Lowest level of a quantum-well structure with 250 meV barriers

In this cross-section the outer rectangles reach to infinity. The inner columns are 6 and 6 nm wide, and the inner row is 8 nm high.

  1    2   [3]   4
  5   [6]  [7]  [8]
  9  [10]  11   12

Brackets mark the well material, with V = 0 and effective mass m = 0.067. Elsewhere V = 250 meV and m = 0.092. Bound the lowest level E of −∇·c∇ + V in the plane, where c = (38.1/m) meV·nm², and its binding energy below the continuum of the quantum wells. Where is the coarse lower bound's slack?

Bounds, including those on the binding energy, are rounded outwards (lower ones down, upper ones up). Gaps and binding energies come from the printed bounds.

In meV and nm, c = 568.7 in the well and 414.1 outside. Motion along any one column or row costs at least that line's one-dimensional lowest level ε.

line | well widths | ε ≥
column 1, 5, 9 | no well | 250
column 2, 6, 10 | unbounded | 0
column 3, 7, 11 | unbounded | 0
column 4, 8, 12 | 8 nm | 41.9
row 1, 2, 3, 4 | 6 nm | 61
row 5, 6, 7, 8 | unbounded | 0
row 9, 10, 11, 12 | 6 nm | 61

The outermost lines put the continuum's edge between 41.949 and 41.950. With ε as the potential along the other axis, and the smaller c throughout, the adiabatic bound is E ≥ 14.7 by columns and 22.1 by rows. Hard walls around an 8 nm strip give E ≤ 568.7×π²/64 ≤ 87.8, too high to show binding.

Hersch's method gives each shared border its own number p, and adds p∫ψ² over that border to the energy on one side and −p∫ψ² on the other, which changes nothing in total. Each rectangle then separates into intervals with these Robin coefficients at their ends (c∂ψ/∂n + pψ = 0), and E is at least the lowest rectangle's level. The table gives each interval's two coefficients and its ground state, with rounded constants and coordinates measured within the rectangle, and adds up the exact levels, each rounded down.

rectangle | x ends: ground state | y ends: ground state | level ≥
1 | (open, −110): exp(0.266x) | (−270, open): exp(−0.652y) | 250 − 29.3 − 176.1 = 44.6
2 | (110, −230): cosh(0.556x + 0.52) | (−180, open): exp(−0.435y) | 250 − 128.0 − 78.3 = 43.7
3 | (230, 170): cos(0.291x − 0.95) | (−80, open): exp(−0.141y) | 48.1 − 11.3 = 36.8
4 | (−170, open): exp(−0.410x) | (−240, open): exp(−0.580y) | 250 − 69.8 − 139.1 = 41.1
5 | (open, −310): exp(0.749x) | (50, 270): sin(0.219(8−y) + 0.32) | 250 − 232.1 + 19.8 = 37.7
6 | (310, −30): sin(0.161x + 0.29) | (80, 180): sin(0.202(8−y) + 0.57) | 14.7 + 23.1 = 37.8
7 | (30, 40): cos(0.139x − 0.36) | (250, 80): sin(0.213y + 0.45) | 10.9 + 25.7 = 36.6
8 | (−40, open): exp(−0.0703x) | (290, 240): sin(0.263y + 0.48) | −2.9 + 39.4 = 36.5
9 | (open, −290): exp(0.700x) | (open, −50): exp(0.121y) | 250 − 203.1 − 6.1 = 40.8
10 | (290, 150): sin(0.296x + 0.53) | (open, −80): exp(0.141y) | 49.7 − 11.3 = 38.4
11 | (−150, 10): cosh(0.370(6−x) + 0.065) | (open, −250): exp(0.604y) | 250 − 56.7 − 151.0 = 42.3
12 | (−10, open): exp(−0.0241x) | (open, −290): exp(0.700y) | 250 − 0.3 − 203.1 = 46.6

Hence E ≥ 36.5, set by rectangle 8. Subdividing tightens this. Each row below uses the optimal p on its grid for the lower bound, and Rayleigh–Ritz with piecewise biquadratic functions for the upper one. Those end in exponential tails.

parts per inner side | per open side | numbers p | lower | upper | gap/binding | time
1 | 1 | 17 | 37.25 | 46.73 | 375% | 8 ms
2 | 2 | 82 | 38.91 | 39.99 | 43% | 20 ms
4 | 4 | 356 | 39.26 | 39.44 | 7.1% | 50 ms
8 | 8 | 1480 | 39.376 | 39.419 | 1.7% | 0.2 s
16 | 17 | 6484 | 39.406 | 39.418 | 0.47% | 1.4 s

It binds by 2.531 to 2.544 meV (the table divides by the first), where the adiabatic bound allows 19.9 and the certificate 5.5.

With undivided rectangles, the best p makes all 12 levels equal, and their Lagrange multipliers act as probabilities. On the best trial state the 12 inequalities have a total slack of 39.418 − 37.25 ≈ 2.2. The shares, uncertified, are:

rectangle | multiplier | trial probability | slack
8 | 33.9% | 37.0% | 6.4%
7 | 30.5% | 32.3% | 11.6%
6 | 14.4% | 14.1% | 11.0%
3 | 12.1% | 8.6% | 8.7%
10 | 4.8% | 3.2% | 4.8%
4 | 1.5% | 1.6% | 33.0%
11 | 0.8% | 1.0% | 12.7%
12 | 0.8% | 1.0% | 0.4%
2 | 0.8% | 0.8% | 11.0%
the other three together | 0.4% | 0.4% | 0.4%